⁸³Nb in the p1/2–g9/2 shell model with pairing and quadrupole forces

⁸³Nb is modelled as three protons and four neutrons outside an inert ⁷⁶Sr core, in the finite basis of the orbits 1p1/2 and 0g9/2 at ε = 0 and 0.9 MeV. They interact only through isovector pairing of time-reversed states, with G = 0.25 MeV (so that a J = 0 pair in one orbit gains (j + ½)G), and the force −0.025 MeV·(r₁r₂/b²)² P₂(cos θ₁₂) between distinct nucleons, for oscillator orbitals of length b. Bound the ground-state energy E, the lowest of 6,918 levels.

After allowing for any numerical error, bounds are rounded outwards (lower ones down, upper ones up). Gaps come from the printed numbers.

Diagonal elements of the interaction V, in MeV:
p1/2–p1/2, J = 0, 1: −0.25, 0
p1/2–g9/2, J = 4, 5: 0, 0 (T = 0) and 0, 0 (T = 1)
g9/2–g9/2, J = 0…9: −1.43, −0.16, −0.12, −0.06, −0.003, 0.05, 0.09, 0.09, 0.03, −0.10
Between J = 0 pairs in p1/2, g9/2, V ≈ [−0.25, −0.56; −0.56, −1.43].

Average over all determinants of protons (p1/2)² (g9/2)¹, neutrons (p1/2)² (g9/2)². Pair counts times means of the unrounded V, isospin 0 then 1, are 3·0 + 3·(−0.250) for p1/2–p1/2 and 1.1·(−0.017) + 1.9·(−0.007) for g9/2–g9/2, with a mean of 0 for the other 12 pairs. With Σε = 2.7, this centroid gives E ≤ 1.92.

H is the sum over 21 pairs of V + (ε₁ + ε₂)/6, whose lowest eigenvalues, with their (J, T), are at least −1.405 (0⁺, 1), −0.001 (1⁺, 0), 0.020 (0⁺, 1) and 0.138 (1⁺, 0). So E ≥ 21·(−1.405) ≥ −29.51. By Sasaki's bound one pair state holds at most (7 − 1)/2 = 3 pairs, so filling the multiplets gives E ≥ 9·(−1.405) + 9·(−0.001) + 3·0.020 ≥ −12.60.

Minimizing ⟨H⟩ over two-body density matrices that obey necessary conditions gives a lower bound. Coupled to good angular momentum, the matrix has 18 entries, with ⟨T²⟩ ≥ 3/4. D, Q and G require ⟨O†O⟩ ≥ 0 for O = aa, a†a† and a†a, and T1 and T2 require ⟨O†O + OO†⟩ ≥ 0 for a†a†a† and a†a†a, in blocks labelled by the rank, parity and isospin of O. Where a row's optimum clearly violates a block not yet imposed, one is named.
conditions | blocks, largest size | E ≥ | gap | violated eigenvalue | time
D | 14, 2 | −29.49 | 1284% | G(1⁺, 0): −1.7 | 9 ms
DQ | 28, 2 | −29.49 | 1284% | G(1⁺, 0): −1.7 | 20 ms
DG | 38, 2 | −1.48 | 50% | T2(1/2⁻, 3/2): −0.10 | 20 ms
DQG | 52, 2 | −1.48 | 50% | T2(1/2⁻, 3/2): −0.10 | 30 ms
+T1 | 93, 5 | −1.48 | 50% | T2(1/2⁻, 3/2): −0.10 | 60 ms
+T2 | 140, 16 | −1.22 | 38% | – | 0.2 s
From above, Hartree–Fock (0.1 s) gives 1.28 and diagonalization in the better parity sector (3,447 states, 80 ms) gives −0.35. So −1.22 ≤ E ≤ −0.35 MeV, with the lower bound from the +T2 row, whose own certificate isn't printed. Gaps to that upper bound are shares of 2.27 MeV, the trial state's gain below the centroid.

In the trial state, the DQG certificate's squares make up its gap of 1.13 MeV (G 79%, D 21%). Of its 24 G blocks, these matter most. Listed, from unrounded values, are the lowest eigenvalue at the DQ optimum, the MeV lost if the block is dropped, its squares' value in the trial state, and the main transitions in its leading square.
block | eigenvalue | loss | value | transitions
(1⁺, 0) | −1.66 | 0.93 | 0.24 | 100% g9/2→g9/2
(5⁻, 0) | −1.53 | 0.67 | 0.28 | 87% g9/2→p1/2, 13% p1/2→g9/2
(4⁻, 0) | −1.53 | 0.66 | 0.23 | 87% g9/2→p1/2, 13% p1/2→g9/2
(7⁺, 0) | −1.42 | 0.29 | 0.02 | 100% g9/2→g9/2
(9⁺, 0) | −1.42 | 0.26 | 0.01 | 100% g9/2→g9/2
(3⁺, 0) | −1.42 | 0.20 | 0.004 | 100% g9/2→g9/2
(5⁺, 0) | −1.42 | 0.13 | 0.01 | 100% g9/2→g9/2
(1⁺, 1) | −0.33 | 0.013 | 0.11 | 100% g9/2→g9/2

The orbits' occupations (uncertified), and the number of pairs in the fullest J = 0 isotriplet, with I the total spin:
optimum | p1/2 | g9/2 | pairs | ⟨I²⟩
DQ | 1.33 | 5.67 | 21.00 | −706.6
DQG | 2.92 | 4.08 | 3.20 | 0.0
+T1 | 2.92 | 4.08 | 3.20 | 0.0
+T2 | 3.25 | 3.75 | 3.15 | 0.2
Hartree–Fock | 4.00 | 3.00 | 3.00 | 33.8
diagonalization | 2.67 | 4.33 | 2.49 | 0.8
The +T2 optimum is still no state, as an odd number of nucleons has ⟨I²⟩ ≥ 3/4.

The lowest level of each of these spins, with the same H, has these two lower bounds and upper bound:
I | DQG | +T2 | E ≤
1/2 | −1.48 | −1.21 | −0.35
3/2 | −1.47 | −1.19 | 0.87
5/2 | −1.45 | −1.15 | 0.87
7/2 | −1.43 | −1.09 | 1.12
9/2 | −1.40 | −1.00 | −0.23
11/2 | −1.36 | −0.90 | 1.27
13/2 | −1.32 | −0.78 | 1.27
These figures can't order I = 3/2, 5/2, 7/2, 9/2, 11/2 or 13/2 against I = 1/2.